Closed-form bounds for a C₂₁H₁₅ radical with four hexagons in the Hubbard model

The molecule is C₂₁H₁₅, with the SMILES C=C1C=CC(=CC2=CC3=CC=CC4=C3C(=C2)[CH]C=C4)C=C1. Its 21 carbons, numbered in that order, have one π orbital each, and the 24 bonds are 1–2–…–16, 17–18–19, 20–21, 2–21, 5–20, 7–16, 9–14, 13–19 and 15–17. The Hamiltonian is H = −t Σ hᵢⱼ + U Σ nᵢ↑nᵢ↓, where hᵢⱼ = Σσ (c†ᵢσ cⱼσ + h.c.) hops along a bond. Here t = 1 and U = 2.4, so energies are in units of t.

We bracket E₀, the lowest energy of this finite lattice model with 21 π electrons, from the bond graph and its spectrum. Working figures are rounded, while bounds come from interval arithmetic.

Bounds are rounded outwards (lower ones down, upper ones up), and working figures to the nearest. Gaps and percentages come from the printed bounds, and a percentage after “at least” is rounded down.

The graph is bipartite, with the 11 atoms 2, 4, 6, 8, 10, 12, 14, 16, 17, 19 and 20 on one sublattice and 10 on the other, so by Lieb's theorem the ground state has spin 1/2. Its adjacency matrix A has one zero eigenvalue, and the others are ±x, where y = x² solves y¹⁰ − 24y⁹ + 242y⁸ − … + 54 = 0. So x = 2.4775, 2.2056, 1.8712, 1.7321, 1.4903, 1.1007, 1 (three times) and 0.2530. Dropping the repulsion gives E₀ ≥ −2Σx ≥ −28.261.

Langer and Mattis's bound splits H − 12.6 by spin, into two copies of Tσ + 0.6Σsᵢ(nᵢσ − ½), where Tσ is one spin's hopping and sᵢ = 2nᵢ,−σ − 1 = ±1 is conserved. With s the diagonal matrix of those signs, each is at least −½tr√(A² + 0.36 − 0.6(As + sA)). Changing sign on one sublattice reverses only the last term, so by concavity it can be dropped:
E₀ ≥ 12.6 − tr√(A² + 0.36) ≈ 12.6 − 2(2.5491 + 2.2858 + 1.9650 + 1.8331 + 1.6065 + 1.2536 + 3×1.1662 + 0.6512) − 0.6 = −19.2858, and the certified bound is E₀ ≥ −19.286.

Counting closed walks avoids the eigenvalues. From tr A² = 48, Jensen's inequality gives E₀ ≥ 12.6 − 21√(16/7 + 0.36) ≥ −21.558. The graph has 24 bonds, 34 two-bond paths, 46 three-bond paths, seven three-armed stars and four 6-cycles, so tr A⁴ = 2×24 + 4×34 = 184 and tr A⁶ = 2×24 + 12×34 + 6×46 + 12×7 + 12×4 = 864. The Gauss rule with these moments of y = x² has nodes at the roots of 195y² − 1164y + 952, 0.978 and 4.991, with weights 14.157 and 6.843. It can only overestimate √(y + 0.36), whose fourth derivative is negative, so E₀ ≥ −19.606, which recovers 86% of the 2.272 that Jensen lost.

For upper bounds, let the two spins fill the negative levels of −A with opposite staggered potentials ±Δ. At Δ = 0.5, with ω = √(x² + Δ²), each eigenvalue ±x contributes −x²/ω to the hopping energy and Δ/ω to the total staggered moment.

x | eigenvalues | ω | x²/ω | Δ/ω
2.4775 | 2 | 2.5275 | 2.4285 | 0.1978
2.2056 | 2 | 2.2616 | 2.1510 | 0.2211
1.8712 | 2 | 1.9369 | 1.8077 | 0.2581
1.7321 | 2 | 1.8028 | 1.6642 | 0.2773
1.4903 | 2 | 1.5719 | 1.4129 | 0.3181
1.1007 | 2 | 1.2089 | 1.0022 | 0.4136
1.0000 | 6 | 1.1180 | 0.8945 | 0.4472
0.2530 | 2 | 0.5604 | 0.1142 | 0.8922
0.0000 | 1 | 0.5000 | 0.0000 | 1.0000

The hopping energy is −26.5284, and the moment per atom is m = 0.42093. Each atom's double occupancy is (1 − mᵢ²)/4, and uneven moments only lower the total, so this spin-density wave's repulsion is at most 12.6(1 − m²) ≈ 10.3675, and E₀ ≤ −16.160. A self-consistent unrestricted determinant reaches −16.288, with |n↑ − n↓| = 0.76 (1), 0.58 (6), 0.51 (8, 16), 0.43 (10, 12, 17, 19), 0.42 (3, 21), 0.41 (4, 20), 0.35 (11, 18), 0.33 (2), 0.32 (5), 0.31 (7), 0.28 (9, 15), 0.27 (14) and 0.26 (13) on the atoms in brackets.

A product of singlets puts the six-electron ground state on the hexagons {2, 3, 4, 5, 20, 21} and {7, 8, 9, 14, 15, 16} (at most −4.9928 each) and the two-electron one on 11–12, 13–19 and 17–18 (1.2 − √5.44 = −1.1324 each), and leaves one electron on each of atoms 1, 6 and 10. The other nine bonds average to zero, so E₀ ≤ −13.382.

With the unrestricted determinant, −19.286 ≤ E₀ ≤ −16.288, a gap of 18% of that state's binding energy from separate atoms. A matrix-product state of bond dimension 200 reaches −17.870, so at least 52% of that gap is on the upper side. The ground state is also a trial state at any other U′, with energy E₀ + (U′ − 2.4)D, where D = Σ⟨nᵢ↑nᵢ↓⟩. Langer and Mattis's bound is −25.921 at U′ = 0.5 and −13.770 at U′ = 5, so (−13.770 + 17.870)/2.6 ≤ D ≤ (−17.870 + 25.921)/1.9. The mean double occupancy D/21 therefore lies between 0.075 and 0.202.